Weighted clusters for the spin-1/2 XXZ model on a partly diamond-decorated Shastry–Sutherland lattice, J = (1, 0.6, −0.2), Δ = −0.25

Spins 1/2 sit on the infinite Shastry–Sutherland lattice with each bond of one kind replaced by a bonded pair of sites, each joined to both its ends. Its 2D cell has eight sites (A1 to A4, B1 to B4), and A2(0,1) is A2 shifted by (0,1) cells. Each cell's 18 bonds form three symmetry classes:
class 1, J₁ = 1: A1–A2, A1–A2(0,1), A1–A3, A1–A3(−1,0), A2–A4, A2–A4(−1,0), A3–A4, A3–A4(0,1) (original bonds, making a connected net)
class 2, J₂ = 0.6: A1–B3, A1–B4, A2–B1, A2–B2, A3–B1, A3–B2, A4–B3(1,−1), A4–B4(1,−1) (making squares)
class 3, J₃ = −0.2: B1–B2, B3–B4 (making dimers)
H = Σ J (SˣᵢSˣⱼ + SʸᵢSʸⱼ + Δ SᶻᵢSᶻⱼ) counts each bond once, with Δ = −0.25 and ħ = 1. Bound the ground-state energy per site, e.

Bounds are rounded outwards (lower ones down, upper ones up). Unless stated otherwise, gaps and percentages come from the printed numbers.

Let t₁, t₂, t₃ be the means of ⟨SˣSˣ + SʸSʸ⟩ over each class and z₁, z₂, z₃ those of ⟨SᶻSᶻ⟩ over each class. Then e = t₁ + 0.6 t₂ − 0.05 t₃ − 0.25 z₁ − 0.15 z₂ + 0.0125 z₃. One bond splits by its total Sᶻ, with levels −0.4375, 0.5625, −0.0625 in class 1; −0.2625, 0.3375, −0.0375 in class 2; −0.1125, 0.0875, 0.0125 in class 3. Term by term, e ≥ −0.4375 − 0.2625 − (1/4) × 0.1125 > −0.7282.

Any state bounds e from above. These repeat a unit along the given cell vectors, perhaps with commuting or disjoint gates on top, so that interval arithmetic can evaluate them on the infinite lattice.
optimized unit | repeated by | e ≤
eight unentangled spins | (1,0) (0,1) | −0.4125 + 10⁻⁶
eight spins with 18 commuting gates exp(−iθSᶻSᶻ), one a bond, in local axes | (1,0) (0,1) | −0.4272
one 16-site cluster | (1,0) (0,2) | −0.4239
one 16-site cluster joined by two 4-site gates | (1,1) (1,−1) | −0.4278

For Anderson's cluster bound, spread one cell's total couplings, 8 for t₁, 4.8 for t₂, −0.4 for t₃, −2 for z₁, −1.2 for z₂ and 0.1 for z₃, over the matching terms in a cluster, to make an operator W. Averaged over its symmetry copies, ⟨W⟩ = 8e in the ground state, so e ≥ λ/8 for its lowest eigenvalue λ. The weights can be tuned, and other terms added with weights that cancel over equivalent places, since neither changes that average. These are six of 50 clusters tried with tuned weights, each the best trade-off of bound and simplicity in its size range, except V, picked as a weaker contrast:
I, a class-1 square with two of its 14 neighbours: A1, A2, A4, A3, B1, B2
II, A1 with its six neighbours and one further site: A1, A2, A3, A4, B3, B4, A2(0,1), A3(−1,0)
III, A1 with its six neighbours and three further sites: A1, B3, B4, A4(−1,1), A2(0,1), A3(−1,0), A2, A3, A1(−1,0), A1(0,1)
IV, A1 with its six neighbours and five further sites: A1, B3, B4, A4(−1,1), A2(0,1), A3(−1,0), A2, A3, B1(−1,0), B1(0,1), B2(−1,0), B2(0,1)
V, a class-1 square with eight of its 16 neighbours: A1, A2, A4(−1,0), A3(−1,0), B1, B2, B3, B4, B1(−1,0), B2(−1,0), B3(0,−1), B4(0,−1)
VI, A1 with its six neighbours and seven further sites: A1, B3, B4, A4(−1,1), A2(0,1), A3(−1,0), A2, A3, B1, B2, A4(−1,0), A4(0,1), A1(1,0), A1(0,−1)

The table has certified lower bounds on e, with the number of free weights in brackets. The gap is from a row's best bound to the best trial state's energy, relative to that energy's magnitude, 0.4278.
cluster | sites | bonds by class | equal weights | tuned weights | added pair terms | added four-site terms | gap | seconds
I | 6 | 4+4+1 | −0.4835 | none free | none free | none free | 13% | 0.2
II | 8 | 6+2+1 | −0.4718 | −0.4610 (4) | −0.4601 (6) | −0.4601 (7) | 7.6% | 0.9
III | 10 | 8+4+1 | −0.4630 | −0.4546 (8) | −0.4521 (16) | not run | 5.7% | 1
IV | 12 | 6+8+3 | −0.4545 | −0.4502 (10) | −0.4482 (16) | not run | 4.8% | 2
V | 12 | 4+8+4 | −0.4588 | none free | none free | not run | 7.2% | 0.2
VI | 14 | 12+8+2 | −0.4540 | −0.4459 (16) | −0.4442 (42) | not run | 3.8% | 10
On VI, tuned weights close 31% of the gap from −0.4540 and added pair terms 6.5%. The 10 sites of III beat the 12 of V by 0.0067.

Number the sites of IV from 1 to 12. Each row's terms share its weight evenly.
for | terms | equal weight | mean in a ground state of that W | tuned weight
t₁ | 1–5, 1–6 | 8/3 | −0.269 | 7.07
t₁ | 1–7, 1–8 | 8/3 | −0.300 | 1.2
t₁ | 4–5, 4–6 | 8/3 | −0.292 | −0.27
t₂ | 1–2, 1–3 | 1.2 | −0.266 | 2.26
t₂ | 2–4, 3–4 | 1.2 | −0.281 | 0.33
t₂ | 5–10, 5–12, 6–9, 6–11 | 2.4 | −0.284 | 2.21
t₃ | 2–3 | −2/15 | 0.295 | −0.23
t₃ | 9–11, 10–12 | −4/15 | 0.330 | −0.17
z₁ | 1–5, 1–6 | −2/3 | −0.032 | −4.43
z₁ | 1–7, 1–8 | −2/3 | −0.052 | 1.13
z₁ | 4–5, 4–6 | −2/3 | −0.051 | 1.3
z₂ | 1–2, 1–3 | −0.3 | −0.022 | −0.3
z₂ | 2–4, 3–4 | −0.3 | −0.037 | −0.11
z₂ | 5–10, 5–12, 6–9, 6–11 | −0.6 | −0.040 | −0.79
z₃ | 2–3 | 1/30 | −0.045 | 0.13
z₃ | 9–11, 10–12 | 1/15 | −0.080 | −0.03
Equal weights let t₁ be −0.300 on 1–7 but −0.269 on the equivalent 1–5. Tuning gives these two terms the weights 0.60 and 3.5, and both means become −0.283 in a mixture of the tuned W's lowest states. For total Sᶻ = 0, 1, 2, 3, 4, W's lowest levels are −3.6025, −3.5853, −3.4880, −3.2911, −2.9279, and no other sector goes below the least of them. With these rounded weights, interval Cholesky factorization proves W ≥ −3.6025, so e ≥ −0.4504. The table's −0.4502 comes from a separate certificate, with the weights tuned to seven decimals.

That optimum still tells apart operators that the lattice makes equivalent. Added terms equalize the sets (a) and (b) in turn, each the best of up to four tried, using three of the six further free weights.
set | added terms | mean just before its turn | weight
(a) | SˣSˣ + SʸSʸ on 1–9, 1–10, 1–11, 1–12 | 0.246 | −2.1
(a) | SˣSˣ + SʸSʸ on 2–7, 2–8, 3–7, 3–8 | 0.264 | 1.56
(a) | SˣSˣ + SʸSʸ on 4–9, 4–10, 4–11, 4–12 | 0.267 | 0.54
(b) | SˣSˣ + SʸSʸ on 1–4 | 0.258 | −0.42
(b) | SˣSˣ + SʸSʸ on 7–8 | 0.287 | 0.42
The 16 earlier weights are now 2.34, 5.93, −0.27, 3.43, 1.53, −0.16, −0.2, −0.2, 0.73, −3.01, 0.28, −0.03, −1.93, 0.76, 0.1, 0. With this rounding, W ≥ −3.5855, so e ≥ −0.4482, a gain of 0.0022. With unrounded weights, the two steps bring 63% and 37% of the gain.

The best lower bound is the table's entry for VI with added pair terms, whose certificate isn't printed. So −0.4442 ≤ e ≤ −0.4278, which is 0.0153 to 0.0317 below the unentangled state's −0.4125. Quantum Monte Carlo on 800 sites at temperature 1/40 gives an uncertified −0.4313 ± 0.0002, 79% of the way from the lower bound to the upper.
uncertified mean | optimum of cluster VI | best trial state | difference × coefficient in e
t₁ | −0.2744 | −0.2623 | 0.0121
t₂ | −0.2771 | −0.2652 | 0.0071
t₃ | 0.2977 | 0.2877 | 0.0005
z₁ | −0.0299 | −0.0218 | −0.0020
z₂ | −0.0301 | −0.0200 | −0.0015
z₃ | −0.0477 | −0.0377 | 0.0001
The last column adds up to 0.0163, which differs from cluster VI's gap of 0.0164 owing to rounding.

Retuning cluster IV, without added terms, at other values of Δ gives these bounds, beside some of its uncertified means:
Δ | e ≥ | z₁ | z₂ | z₃
−0.85 | −0.4226 | −0.03 | −0.03 | −0.07
−0.65 | −0.4308 | −0.03 | −0.03 | −0.06
−0.45 | −0.4400 | −0.03 | −0.03 | −0.06
−0.05 | −0.4613 | −0.04 | −0.03 | −0.05
0.15 | −0.4736 | −0.05 | −0.04 | −0.05
0.55 | −0.5022 | −0.05 | −0.05 | −0.03
Used as a trial state at another Δ, the original ground state has energy e + (z₁ + 0.6 z₂ − 0.05 z₃)(Δ + 0.25), which can't be below that row's bound. Since e ≤ −0.4278, Δ = 0.55 gives z₁ + 0.6 z₂ − 0.05 z₃ ≥ (−0.5022 + 0.4278)/0.8 ≥ −0.093 and Δ = −0.85 gives z₁ + 0.6 z₂ − 0.05 z₃ ≤ (−0.4226 + 0.4278)/(−0.6) ≤ −0.008.